Choosing N-representability conditions beyond P, Q and G: 8 electrons in 7 orbitals of the formamidinium ion with its N1–C–N3–H7 dihedral at 92°

The formamidinium ion (CH₅N₂⁺, SMILES NC=[NH2+], with its heavy atoms numbered from the left), turned about its C–N3 bond so that the dihedral N1–C–N3–H7 is 92° (from 180°). Bond lengths in Å: N1–C 1.30; C–H6 1.09; N3–H8 1.01. We keep 8 electrons in 7 localized RHF/cc-pVDZ orbitals, and freeze the other 16. Filled in the mean field: 1 = σ(N3–H8), 2 = σ(C–H6), 3 = π(N1–C), 4 = p(N3). Empty: 5 = π*(N1–C), 6 = σ*(N3–H8), 7 = σ*(C–H6).

H = Σ h_pq E_pq + ½ Σ (pq|rs)(E_pq E_rs − δ_qr E_ps), where E_pq = a_p†a_q + b_p†b_q, and a and b annihilate up and down electrons. Our bounds are for this finite model, defined by these rounded integrals, with h_pq = h_qp, (pq|rs) = (qp|rs) = (rs|pq) and all others zero. Repulsion integrals under 8 were replaced by their mean field. All energies are in millihartree.
h11 = −3828, h22 = −3474, h33 = −2922, h44 = −3452, h55 = −2970, h66 = −2659, h77 = −2516, h12 = 8, h13 = −46, h14 = −3, h15 = −49, h16 = −405, h24 = −99, h26 = −9, h27 = −301, h34 = −3, h35 = 270, h36 = −8, h47 = 58, h56 = 3, h57 = −2
(11|11) = 761, (11|22) = 254, (11|33) = 226, (11|44) = 555, (11|55) = 297, (11|66) = 670, (11|77) = 258, (22|22) = 729, (22|33) = 339, (22|44) = 296, (22|55) = 466, (22|66) = 233, (22|77) = 649, (33|33) = 551, (33|44) = 252, (33|55) = 466, (33|66) = 210, (33|77) = 328, (44|44) = 637, (44|55) = 329, (44|66) = 496, (44|77) = 299, (55|55) = 543, (55|66) = 270, (55|77) = 446, (66|66) = 666, (66|77) = 236, (77|77) = 638
(14|14) = 50, (15|15) = 17, (16|16) = 159, (23|23) = 9, (25|25) = 37, (27|27) = 154, (35|35) = 123, (46|46) = 23, (47|47) = 13, (57|57) = 24
(11|13) = −24, (11|15) = 71, (11|16) = 59, (11|24) = 14, (11|27) = 35, (11|35) = −46, (11|36) = 13, (11|47) = −45, (11|56) = 30, (22|13) = 16, (22|15) = −28, (22|16) = 33, (22|24) = −17, (22|26) = 9, (22|27) = 23, (22|35) = −93, (22|47) = 34, (33|13) = 8, (33|15) = −22, (33|16) = 23, (33|27) = 63, (33|35) = 86, (33|36) = −17, (33|47) = 10, (33|56) = −9, (44|15) = 35, (44|16) = 130, (44|24) = 20, (44|27) = 41, (44|35) = −48, (44|47) = −48, (44|56) = 30, (55|13) = 16, (55|15) = −29, (55|16) = 45, (55|27) = 108, (55|35) = −41, (55|36) = −8, (55|47) = 11, (66|13) = −22, (66|15) = 59, (66|24) = 12, (66|27) = 29, (66|35) = −38, (66|36) = 16, (66|47) = −40, (66|56) = 22, (77|13) = 14, (77|15) = −24, (77|16) = 35, (77|24) = −15, (77|26) = 8, (77|35) = −85, (77|47) = 34
(13|35) = −8, (14|17) = −8, (14|46) = 27, (15|16) = 10, (15|27) = −10, (15|47) = −9, (16|27) = 10, (16|35) = −11, (16|36) = −10, (16|47) = −16, (16|56) = 24, (23|25) = −18, (23|57) = −13, (24|27) = 15, (25|37) = −12, (25|57) = 27, (27|35) = −31, (27|47) = −9, (35|36) = −9, (37|57) = −11

How cheaply can we bound the energy E of the lowest singlet to within 0.2? The variational 2-RDM (two-electron reduced density matrix) lower bound, or bootstrap, is a semidefinite program. Its unknowns are the one- and two-body moments (expectation values), and it minimizes ⟨H⟩ under conditions that the true state meets. The moments that it finds, the minimizer, need not be those of any state. They can be taken real, and averaged over spin rotations. We start with the sum rules ⟨N⟩ = 8, ⟨E_pq N⟩ = 8⟨E_pq⟩ and ⟨S²⟩ = 0, and with ⟨O†O⟩ ≥ 0 for every O that removes two electrons (the P condition), adds two (Q) or moves one (G). At each step we try further conditions, going on to larger ones, up to a limit, if none gains much. We shortlist them by their results, and from that list keep the cheapest that meets the target, or else the cheapest that gains at least nine tenths as much as the best.

For orbital 1, say, α1 = a1†a1, β1 = b1†b1, α1′ = 1 − α1, n1 = E11, m1 = 2 − n1, S1 is its spin, and s1 projects on single occupation. A configuration lists the number of electrons in each orbital. The upper bound comes from a trial state, here the lowest singlet eigenvector, at −17153.739. Its main configurations, with their weights rounded down, are 2222000 95.7%, 2202200 2.1%, 2022002 0.68%, 0222020 0.64%, 2212100 0.32%, 2112101 0.14%. Numbers are computed in floating point unless they are called proved. Proved bounds are rounded outwards. Unproved energies and gains can be off by 1 in their last digit, as we round them so that they add up. Working uses the printed numbers, an expectation value given without working uses the unrounded moments, and a 0 may be a small number rounded.

Step 1. P, Q and G give −17157.691, which leaves a gap of 3.952. We show a few of the moments, rounded, in units of 10⁻⁴. We mostly pick ones that differ a lot from the trial state's, or that a test below depends on.
moment | meaning | trial state | minimizer
m1n5 | holes in σ(N3–H8) times electrons in π*(N1–C) | 13 | 145
m2n5 | holes in σ(C–H6) times electrons in π*(N1–C) | 47 | 143
m2n6 | holes in σ(C–H6) times electrons in σ*(N3–H8) | 3 | 132
m2n7 | holes in σ(C–H6) times electrons in σ*(C–H6) | 307 | 371
n5n6 | electrons in π*(N1–C) times electrons in σ*(N3–H8) | 17 | 194
E53² | a pair from π(N1–C) to π*(N1–C) | −2890 | −2983
E72² | a pair from σ(C–H6) to σ*(C–H6) | −1682 | −1785
Against the trial state, the minimizer changes the terms of H that move no electrons by +5.11. Among the others, it saves most on moving a pair from σ(C–H6) to σ*(C–H6) (−1.60), then a pair from π(N1–C) to π*(N1–C) (−1.14), then two electrons from σ(N3–H8) and p(N3) to π*(N1–C) and σ*(C–H6) (−1.00).
With K = n5 + n6 + n7 electrons excited, ⟨K(K − 1)⟩/⟨K⟩ would be 1 for double excitations alone. It is 1.00 in the trial state and 1.82 in the minimizer, whose excitations come in larger bunches.

Erdahl's T1 condition is ⟨O†O + OO†⟩ ≥ 0 for any sum O of products of three annihilators. The three-body terms cancel. T2 is like T1, but for products of a creator followed by two annihilators. The negative eigenvalues of the whole T1 matrix, over spin orbitals, add up to −1012 in those units, with most weight on products of the orbitals 257 (13%), 136 (7%), 267 (6%) and 235 (6%). Those of T2 add up to −5541, led by 3†27 (4%), 5†16 (3%), 7†35 (3%) and 5†35 (3%).

To find the numbered tests, we scan thousands of simple inequalities at the minimizer, and pick a few that it breaks, favouring short ones with a large estimated gain. For contrast, we sometimes add one that it meets.

(1) X = α5 + α7 + β7 − α2′ − β2′ takes integer values, so X(X − 1) ≥ 0.
⟨½X(X − 1)⟩ = ⟨α2′ + β2′ + α2′β2′ − α2′α5 − β2′α5 − α2′α7 − β2′α7 − α2′β7 − β2′β7 + α5α7 + α5β7 + α7β7⟩ = 95 + 95 + 92 − 35 − 37 − 94 − 91 − 91 − 94 + 26 + 29 + 91 = −14, which is impossible. The trial state gives 6.4. Mixing in 14/20.4 ≈ 69% of the trial state would repair it, so alone it can close at most that much of the gap.

(2) Let T = S1 + S2 + S7, the spin of σ(N3–H8), σ(C–H6) and σ*(C–H6), and X = s7 − s1 − s2. If just 7 is singly occupied, X = 1 and a spin is left over, so T² ≥ ¾. Otherwise X ≤ 0. So T² ≥ ¾X.
⟨T² − ¾X⟩ = ⟨(3/2) s1 + (3/2) s2 + 2 S1·S2 + 2 S1·S7 + 2 S2·S7⟩ = (3/2)(6) + (3/2)(6) + 2(−1) + 2(−1) + 2(−4) = 6, so it holds. The trial state gives 30.

(3) This tests the amplitude for moving two electrons from σ(C–H6) and π*(N1–C) to π(N1–C) and σ*(C–H6) with the T1 operators u = a2b5a7, v = a2a5b7 and w = a3a7b7, writing (u,v) for ⟨u†v + vu†⟩.
(u,u) = ⟨α2β5α7 + α2′β5′α7′⟩ = ⟨α2′ − α2′β5 − α2′α7 + β5α7⟩ = 95 − 37 − 94 + 29 = −7, which is already impossible
(v,v) = ⟨α2α5β7 + α2′α5′β7′⟩ = ⟨α2′ − α2′α5 − α2′β7 + α5β7⟩ = 95 − 35 − 91 + 29 = −2, which is already impossible
(w,w) = ⟨α3α7β7 + α3′α7′β7′⟩ = ⟨α3′ − α3′α7 − α3′β7 + α7β7⟩ = 267 − 17 − 20 + 91 = 321
(u,v) = ⟨−a5†b7†b5a7⟩ = −3
(u,w) = ⟨−a3†b7†b5a2⟩ = −57
(v,w) = ⟨a3†a7†a5a2⟩ = 63
For O = 3u − 2v + w, (O,O) = 9(−7) + 4(−2) + 321 − 12(−3) + 6(−57) − 4(63) = −308, which is impossible. The trial state gives 69.

Braces limit O to some orbitals. Three sets in braces give the orbitals for each of O's three factors. Doublet or quartet limits O to that spin. We can ask that a few orbitals have a positive reduced density matrix, with only the electron numbers and spins that the other orbitals can complete. Its higher moments are new unknowns, shared with any other condition on those orbitals.
A condition's cost is its number of Lagrange multipliers: one for an equation or inequality, and r(r + 1)/2 for each spin block with r rows, which makes 3724 for P, Q and G. Its least eigenvalue is that of its matrix at the current minimizer, in the moments' units, with a row for each distinct product of operators. Its gain is the rise in the bound when we add it and solve again. A density matrix has a row for each allowed state. Higher moments are chosen to make the least eigenvalue as large as possible, even where kept conditions share them.
To search for good orbitals for a type of condition, we estimate the gains of many choices, solve with up to three of the most promising, and list the best. Other candidates may just take the orbitals of a numbered test. In all we solve with 10 conditions, and list 6.
condition | cost | least eigenvalue | gain
(1) alone | 1 | – | 0.083
quartet T2 on {2,3,5}†{2,5,7}{3,5,7} | 171 | −21 | 1.090
doublet T1 on {2,3}{2,5,7}{3,5,7} | 171 | −28 | 1.349
T1 on {2,3,5,7} | 220 | −28 | 1.400
T1 on {2,5,7}{1,2,3,5}{1,3,5,7} | 796 | −29 | 1.512
density matrix of {2,3,5,7} | 902 | −0.85 | 1.843
We keep the density matrix of {2,3,5,7}, and the gap falls to 2.109.

Step 2. The unit is now 10⁻⁵.
moment | meaning | trial state | minimizer
m1n6 | holes in σ(N3–H8) times electrons in σ*(N3–H8) | 2778 | 3018
m2n6 | holes in σ(C–H6) times electrons in σ*(N3–H8) | 35 | 1863
n6n7 | electrons in σ*(N3–H8) times electrons in σ*(C–H6) | 57 | 1615
E64² | a pair from p(N3) to σ*(N3–H8) | −2659 | −5420
E51E74 | electrons from σ(N3–H8) to π*(N1–C) and from p(N3) to σ*(C–H6) | 1606 | 6634
⟨K(K − 1)⟩/⟨K⟩ is 1.75, against 1.00 in the trial state.

The negative eigenvalues of T1 add up to −7650, led by 257 (6%), 126 (6%), 457 (6%) and 146 (6%). Those of T2 add up to −40480, led by 6†16 (3%), 5†16 (3%), 5†26 (2%) and 6†57 (2%).

(4) This tests the amplitude for moving a pair from p(N3) to σ*(N3–H8) with the T1 operators u = a1a6b6, v = b4a5a7 and w = a1a4b4.
(u,u) = ⟨α1α6β6 + α1′α6′β6′⟩ = ⟨α1′ − α1′α6 − α1′β6 + α6β6⟩ = 764 − 761 − 747 + 785 = 41
(v,v) = ⟨β4α5α7 + β4′α5′α7′⟩ = ⟨β4′ − β4′α5 − β4′α7 + α5α7⟩ = 162 − 98 − 111 + 84 = 37
(w,w) = ⟨α1α4β4 + α1′α4′β4′⟩ = ⟨1 − α1′ − α4′ − β4′ + α1′α4′ + α1′β4′ + α4′β4′⟩ = 100000 − 764 − 162 − 162 + 52 + 48 + 96 = 99108
(u,v) = 0
(u,w) = ⟨a6†b6†b4a4⟩ = −2710
(v,w) = ⟨a5†a7†a4a1⟩ = 1811
For O = 20u − 15v + w, (O,O) = 400(41) + 225(37) + 99108 − 600(0) + 40(−2710) − 30(1811) = −38897, which is impossible. The trial state gives 63323. So alone it can close at most 38897/102220 ≈ 38% of the gap.

We solve with 12 conditions, and list 8.
condition | cost | least eigenvalue | gain
(4) alone | 1 | – | 0.054
(4) with any coefficients | 6 | −68 | 0.133
doublet T1 on {3,6}{1,3,5}{1,5,6} | 171 | −151 | 0.165
quartet T2 on {1,5,6}†{1,5,6}{3,5,6} | 171 | −128 | 0.389
T1 on {1,3,5,6} | 220 | −202 | 0.237
T1 on {1,4,5,6} | 220 | −84 | 0.330
T1 on {2,5,7}{1,2,3,5}{1,3,5,7} | 796 | −50 | 0.016
density matrix of {1,3,5,6} | 902 | −10 | 0.993
The last addition has cut the gain of T1 on {2,5,7}{1,2,3,5}{1,3,5,7} from 1.512 to 0.016. We keep the density matrix of {1,3,5,6}, and the gap falls to 1.116.

Step 3.
moment | meaning | trial state | minimizer
m1n6 | holes in σ(N3–H8) times electrons in σ*(N3–H8) | 2778 | 2904
m2n6 | holes in σ(C–H6) times electrons in σ*(N3–H8) | 35 | 1149
n6n7 | electrons in σ*(N3–H8) times electrons in σ*(C–H6) | 57 | 1215
E41² | a pair from σ(N3–H8) to p(N3) | 218 | 362
E51E74 | electrons from σ(N3–H8) to π*(N1–C) and from p(N3) to σ*(C–H6) | 1606 | 4038
⟨K(K − 1)⟩/⟨K⟩ is 1.33, against 1.00 in the trial state.

The negative eigenvalues of T1 add up to −3349, led by 257 (8%), 126 (8%), 357 (7%) and 146 (7%). Those of T2 add up to −14952, led by 7†16 (4%), 6†27 (4%), 7†27 (3%) and 2†47 (3%).

(5) This tests the amplitude for moving a pair from σ(N3–H8) to p(N3) with the T1 operators u = a1b1a6, v = a4b4a6 and w = a1b1a5.
(u,u) = ⟨α1β1α6 + α1′β1′α6′⟩ = ⟨α6 + α1′β1′ − α1′α6 − β1′α6⟩ = 828 + 690 − 740 − 712 = 66
(v,v) = ⟨α4β4α6 + α4′β4′α6′⟩ = ⟨α6 + α4′β4′ − α4′α6 − β4′α6⟩ = 828 + 67 − 76 − 71 = 748
(w,w) = ⟨α1β1α5 + α1′β1′α5′⟩ = ⟨α5 + α1′β1′ − α1′α5 − β1′α5⟩ = 2610 + 690 − 90 − 55 = 3155
(u,v) = ⟨a4†b4†b1a1⟩ = 181
(u,w) = ⟨a6†a5 − a6†a5α1′ − a6†a5β1′⟩ = −334 − 10 − 1 = −345
(v,w) = 0
For O = 9u − 2v + w, (O,O) = 81(66) + 4(748) + 3155 − 36(181) + 18(−345) − 4(0) = −1233, which is impossible. The trial state gives 1418.

We solve with 13 conditions, and list 5.
condition | cost | least eigenvalue | gain
T1 on {7}{2,5}{2,4,5,6,7} | 120 | −91 | 0.056
doublet T1 on {2,4}{2,7}{4,5,6,7} | 253 | −61 | 0.042
quartet T2 on {2,3,4,7}†{2,5,6,7}{4,5,6,7} | 820 | −47 | 0.127
T1 on {1,3,4,5,6} | 875 | −40 | 0.242
density matrix of {1,4,5,6} | 902 | −1.0 | 0.319
We keep the density matrix of {1,4,5,6}, and the gap falls to 0.797.

Step 4. The unit is now 10⁻⁴.
moment | meaning | trial state | minimizer
m2n6 | holes in σ(C–H6) times electrons in σ*(N3–H8) | 3 | 107
n6n7 | electrons in σ*(N3–H8) times electrons in σ*(C–H6) | 6 | 109
E62n7 | an electron from σ(C–H6) to σ*(N3–H8), times electrons in σ*(C–H6) | 0 | −19
E51E74 | electrons from σ(N3–H8) to π*(N1–C) and from p(N3) to σ*(C–H6) | 161 | 326
E61E74 | electrons from σ(N3–H8) to σ*(N3–H8) and from p(N3) to σ*(C–H6) | 306 | 374
Against the trial state, the minimizer changes the terms of H that move no electrons by +1.54. Among the others, it saves most on moving two electrons from σ(N3–H8) and p(N3) to π*(N1–C) and σ*(C–H6) (−0.30), then two electrons from σ(N3–H8) and p(N3) to σ*(N3–H8) and σ*(C–H6) (−0.22), then a pair from π(N1–C) to π*(N1–C) (−0.18).
⟨K(K − 1)⟩/⟨K⟩ is 1.30, against 1.00 in the trial state.

The negative eigenvalues of T1 add up to −290, led by 356 (8%), 257 (8%), 235 (8%) and 357 (7%). Those of T2 add up to −1307, led by 6†27 (4%), 7†27 (4%), 2†27 (3%) and 7†16 (3%).

(6) This tests the amplitude for moving an electron from σ(C–H6) to σ*(N3–H8) with the T1 operators u = a2b2a7, v = a2b6a7, w = a3b3a7 and x = a4b4a7.
(u,u) = ⟨α2β2α7 + α2′β2′α7′⟩ = ⟨α7 + α2′β2′ − α2′α7 − β2′α7⟩ = 6
(v,v) = ⟨α2β6α7 + α2′β6′α7′⟩ = ⟨α2′ − α2′β6 − α2′α7 + β6α7⟩ = 9
(w,w) = ⟨α3β3α7 + α3′β3′α7′⟩ = ⟨α7 + α3′β3′ − α3′α7 − β3′α7⟩ = 293
(x,x) = ⟨α4β4α7 + α4′β4′α7′⟩ = ⟨α7 + α4′β4′ − α4′α7 − β4′α7⟩ = 78
(u,v) = ⟨−b6†b2α2′ + b6†b2α7⟩ = −10
(u,w) = ⟨a3†b3†b2a2⟩ = 34
(u,x) = ⟨a4†b4†b2a2⟩ = 9
(v,w) = ⟨a2†b6†b3a3⟩ = 1
(v,x) = ⟨a2†b6†b4a4⟩ = 0
(w,x) = ⟨a4†b4†b3a3⟩ = −1
For O = 9u + 6v − w − x, (O,O) = 81(6) + 36(9) + 293 + 78 + 108(−10) − 18(34) − 18(9) − 12(1) − 12(0) + 2(−1) = −687, which is impossible. The trial state gives 583.

We solve with 11 conditions, and list 7.
condition | cost | least eigenvalue | gain
T1 on {7}{2,3,4}{2,3,4,6} | 141 | −8.3 | 0.028
T1 on {7}{2,4,5}{2,4,5,6} | 141 | −9.9 | 0.060
doublet T1 on {2,4,7}{2,4,5,6}{2,5,6,7} | 741 | −10 | 0.092
quartet T2 on {2,3,5,6}†{2,5,6,7}{3,5,6,7} | 820 | −12 | 0.026
T1 on {2,3,4,5,7} | 875 | −2.8 | 0.116
T1 on {1,3,4,5,6} | 875 | −0.30 | 0.004
density matrix of {2,4,5,7} | 902 | −0.10 | 0.275
We keep the density matrix of {2,4,5,7}, and the gap falls to 0.522.

We stop here, as the program now has too many unknowns.

T2′ extends T2 by letting each of its two squares add its own single annihilators, on any of the same orbitals, to O.
These four additions cost 3608, and fall short of the target. Leaving out each addition in turn would lose 0.442, 0.485, 0.323 and 0.275. For comparison, P, Q and G would leave 0.701 with all of T1 at a cost of 6958, or 0.050 with all of T2′ at a cost of 74781.

For the conditions that we kept, the Lagrange multipliers write H as a constant plus terms with nonnegative expectation values (a sum-of-squares certificate, too long to print). Rounding them and the trial state, checking in exact arithmetic and rounding the result outwards proves −17154.262 ≤ E ≤ −17153.739.
Evaluating the certificate in the trial state shows where the remaining gap is, rounded so as to add up: 0.002 in P, 0.059 in Q, 0.248 in G, 0.056 in the density matrix of {2,3,5,7}, 0.033 in the density matrix of {1,3,5,6}, 0.068 in the density matrix of {1,4,5,6} and 0.056 in the density matrix of {2,4,5,7}.